The one-dimensional soft-Coulomb model of H₃⁺

Two electrons on a continuous line repel by w(r) = 1/√(r² + 2.25), in atomic units. Fixed nuclei of charges 1, 1 and 1 at x = −3, 0 and 3 attract each with v(x) = −1/√((x + 3)² + 2.25) − 1/√(x² + 2.25) − 1/√((x − 3)² + 2.25). E is the lowest singlet, and E′ the lowest triplet. Nuclear repulsion is not included.

Bounds, including those on v, orbital energies and Onsager's cost, are rounded outwards (lower ones down, upper ones up). Gaps and the percentage recovered come from the printed numbers.

Cutting the line at ±11 with Neumann conditions can only lower E, and v ≥ −0.284 outside. With one or two electrons out there, their repulsion dropped and the rest bounded as below, the energy is at least −1.137 − 0.284 = −1.421 or −2 × 0.284 = −0.568. So a lower bound for |x| < 11 holds on the whole line, up to −1.421.

At the nuclei, v(0) = −1/√11.25 − 2/3 − 1/√11.25 = −1.263 and v(3) = −1/√38.25 − 1/√11.25 − 2/3 = −1.126. Inside the cuts, orbitals 1 to 4 have energies of at least −1.137, −0.952, −0.762, −0.549. Dropping w gives E ≥ −2 × 1.137 = −2.274.

Onsager: w is positive definite, so the two electrons with countercharges 0.5, 0.8 and 0.5 at −3, 0 and 3 have energy ≥ 0, self-terms included. In place of their repulsion, v becomes −0.5/√((x + 3)² + 2.25) − 0.2/√(x² + 2.25) − 0.5/√((x − 3)² + 2.25), at a cost of ½(2 + 0.5² + 0.8² + 0.5²)w(0) + 0.8w(3) + 0.25w(6) ≤ 1.326. The new levels inside the cuts give E ≥ −2 × 0.410 − 1.326 = −2.146, recovering 33% of w's effect (about 0.393).

A preliminary trial state gives E ≤ −1.88. Bazley's inequality w ≥ P[P(w + c)⁻¹P]⁻¹P − c holds for any projection P and shift c > 0. If P keeps the orbital products with energy under the cutoff −1.88 + c, all others stay at or above −1.88, and a finite matrix gives the bound. For the orbitals (1,1) alone, ⟨w⟩ ≈ 0.454 would become 1/1.386 − 0.3 ≈ 0.422 at c = 0.3. The cutoff −1.58 keeps six singlets and gives −1.882. The final trial state's main configurations in the first eight orbitals have these uncertified weights.
orbitals | energy | in that matrix's lowest state | in the final trial state
(1,1) | −2 × 1.137 = −2.274 | 0.8111 | 0.8072
(2,2) | −2 × 0.952 = −1.904 | 0.0973 | 0.0990
(1,3) | −1.137 − 0.762 = −1.899 | 0.0916 | 0.0930
(2,4) | −0.952 − 0.549 = −1.501 | left out | 0.0003
(3,3) | −2 × 0.762 = −1.524 | left out | 0.0003
all others | – | under 0.0005 | 0.0002

Rayleigh–Ritz with walls at ±11 gives upper bounds, and gaps are relative to w's effect, 0.393.
c | cutoff | Neumann states | lower | upper | gap | time
0.3 | −1.58 | 6 | −1.88149 | −1.88066 | 0.21% | 20 ms
1 | −0.88 | 26 | −1.88126 | −1.88115 | 0.028% | 20 ms
3 | 1.12 | 112 | −1.8812283 | −1.8812229 | 0.0014% | 30 ms
Neumann cuts at ±5 give −1.915 inside and −1.856 outside, and walls there give −1.851. Neumann cuts at ±7 give −1.883 inside and −1.610 outside, and walls there give −1.880. Altogether −1.8812283 ≤ E ≤ −1.8812229.

The same method encloses the other state.
state | bound without w (inside the cuts) | main orbitals and weight | lower | upper | minus E
lowest triplet | −2.089 | (1,2), 95% | −1.8293461 | −1.8293378 | [0.0518768, 0.0518905]

Moving the three nuclei gives:
spacings | nuclear repulsion | that plus E | E′ − E
2, 2 | 2w(2) + w(4) = 1.0341 | [−1.13038, −1.13037] | [0.14297, 0.14300]
2.5, 2.5 | 2w(2.5) + w(5) = 0.8776 | [−1.13448, −1.13447] | [0.08789, 0.08791]
3, 3 | 2w(3) + w(6) = 0.75797521 | [−1.1232531, −1.1232476] | [0.0518768, 0.0518905]
3.5, 3.5 | 2w(3.5) + w(7) = 0.6649 | [−1.10526, −1.10525] | [0.02981, 0.02983]
4.5, 4.5 | 2w(4.5) + w(9) = 0.5312 | [−1.06385, −1.06384] | [0.00936, 0.00938]
So along this path the total has a local minimum between (2, 2) and (3, 3).